Two-sided bounds on the detachment energies of fulminate

Fulminate, CNO⁻, is linear, in the order C–N–O along z. It has C–N = 1.19 Å and N–O = 1.25 Å. Ĥ is the Coulomb Hamiltonian of 10 electrons (12 more are frozen) in 8 orbitals: 1π⁴ 7σ² 2π⁴ of Hartree–Fock (RHF) in aug-cc-pVDZ, and the span of their 3 most occupied MP2 natural virtuals. Its rounded integrals define a finite-basis problem, not the continuum one. Energies are in eV, with totals counted from E(RHF) = −167.115 Eh. The Fock levels are 1π −10.64 (48% on N), 7σ −6.80 (94% on C), 2π −3.98 (51% on O), 3π 14.85 (55% on C) and 8σ 23.75. Percentages are uncertified weights of orbitals on atoms and, below, of vectors in excitations i → a of the RHF determinant (only the largest are listed).

ψ is the lowest of 326 ¹A₁ states (in C₂v). Bound the vertical detachment energies I₁ ≤ I₂ ≤ …, counted within each symmetry, to ²B₂ and ²A₁ states of CNO in the same orbitals, with trial spaces of up to n + 1 holes and n particles (1h, 2h1p, …) and sharp floors under higher levels. Bounds are rounded outwards. Widths are taken from the printed bounds; other table entries, intermediate steps and diagnostics use unrounded values.

As exceptions, the intervals for I + ε and comparisons between bounds come from the printed numbers. In the tables, the Ritz value θ₁ is an upper bound, and so is rounded up.

A converged Temple bound fixes ψ's energy at −2.6182. Counted from there, Ritz values θ_j are upper bounds on I_j. Let W be the Gram matrix of their residuals, with W₁₁ = σ₁². Let β_m be level m + 1, rounded down after an untimed diagonalization and proved by a Cholesky factorization, so that I_(m+1) ≥ β_m. If θ_m < β_m, the eigenvalues of the m×m matrix θ_j δ_jk − W_jk/√((β_m − θ_j)(β_m − θ_k)) are lower bounds on I₁ to I_m (Lehmann; Temple for m = 1).

²B₂ has 602 states, beginning with 90% 2π hole, 79% 1π hole, 82% 2π² → 3π and 84% 2π² → 3π, and β₁ = 9.02, β₂ = 11.52 and β₃ = 12.10. The bare 2π hole has θ = 3.978 + 2.618, and 25% of its variance is from 2h1p terms; its largest part is 23% 1π² 2π → 3π². At 3h2p, θ₁ = 3.747, θ₂ = 9.395, W₁₁ = 11.93, W₂₂ = 19.06 and |W₁₂| = 6.172. Temple gives I₁ ≥ 3.747 − 11.93/(9.02 − 3.747) ≈ 1.48. For m = 2 the diagonal is 3.747 − 11.93/7.773 = 2.21 and 9.395 − 19.06/2.125 = 0.43, and the coupling 6.172/√(7.773×2.125) = 1.52, so I₁ ≥ −0.45 and I₂ ≥ 3.07.
space | size | ms | θ₁ | σ₁ | I₁ ≥ (m = 1) | I₁ ≥ (m = 2) | I₁ ≥ (m = 3) | I₂ without β₁
1h | 2 | 2 | 6.60 | 10.4 | −37.75 | – | – | ≤ 13.26
2h1p | 23 | 2 | 5.50 | 8.69 | −15.91 | −228 | – | [−7.02, 11.21]
3h2p | 123 | 3 | 3.75 | 3.45 | 1.48 | −0.45 | – | [3.07, 9.40]
4h3p | 327 | 8 | 3.61 | 1.93 | 2.91 | 3.12 | 3.15 | [7.63, 9.09]
5h4p | 517 | 19 | 3.550 | 0.580 | 3.488 | 3.506 | 3.509 | [8.82, 9.04]
6h5p | 590 | 26 | 3.5464 | 0.137 | 3.5429 | 3.5439 | 3.5441 | [9.0187, 9.0245]
At 6h5p, m = 3 is 1.5 times as tight as Temple. At 3h2p, m = 2 is 1.9 times looser than Temple.

²A₁ has 580 states, beginning with 84% 7σ hole, 86% 7σ 2π → 3π, 85% 7σ 2π → 3π and 89% 7σ 2π → 3π, and β₁ = 12.90, β₂ = 13.72 and β₃ = 14.45. The bare 7σ hole has θ = 6.803 + 2.618, and 32% of its variance is from 2h1p terms; its largest part is 33% 7σ 2π² → 3π². At 3h2p, Temple gives I₁ ≥ 5.756 − 4.105²/(12.90 − 5.756) ≈ 3.39.
space | size | ms | θ₁ | σ₁ | I₁ ≥ (m = 1) | I₁ ≥ (m = 2) | I₁ ≥ (m = 3)
1h | 1 | 1 | 9.43 | 11.1 | −25.75 | – | –
2h1p | 18 | 2 | 7.59 | 8.83 | −7.07 | – | –
3h2p | 114 | 2 | 5.76 | 4.11 | 3.39 | – | –
4h3p | 316 | 8 | 5.47 | 1.89 | 4.98 | 5.03 | 5.06
5h4p | 501 | 19 | 5.404 | 0.541 | 5.364 | 5.368 | 5.371
6h5p | 572 | 31 | 5.3991 | 0.0209 | 5.3990 | 5.3990 | 5.3990

The best bounds, including those from β, compare with Koopmans' theorem (ε is the Fock level, as rounded) as follows, for the distinct tabulated levels enclosed to within 2 eV:
state | largest part | I | width/I | Koopmans' −ε | I + ε
1 ²B₂ | 90% 2π hole | [3.5441, 3.5464] | 0.065% | 3.98 | [−0.4359, −0.4336]
1 ²A₁ | 84% 7σ hole | [5.3990, 5.3991] | 0.0019% | 6.80 | [−1.4010, −1.4009]
2 ²B₂ | 79% 1π hole | [9.02, 9.0245] | 0.050% | 10.64 | [−1.6200, −1.6155]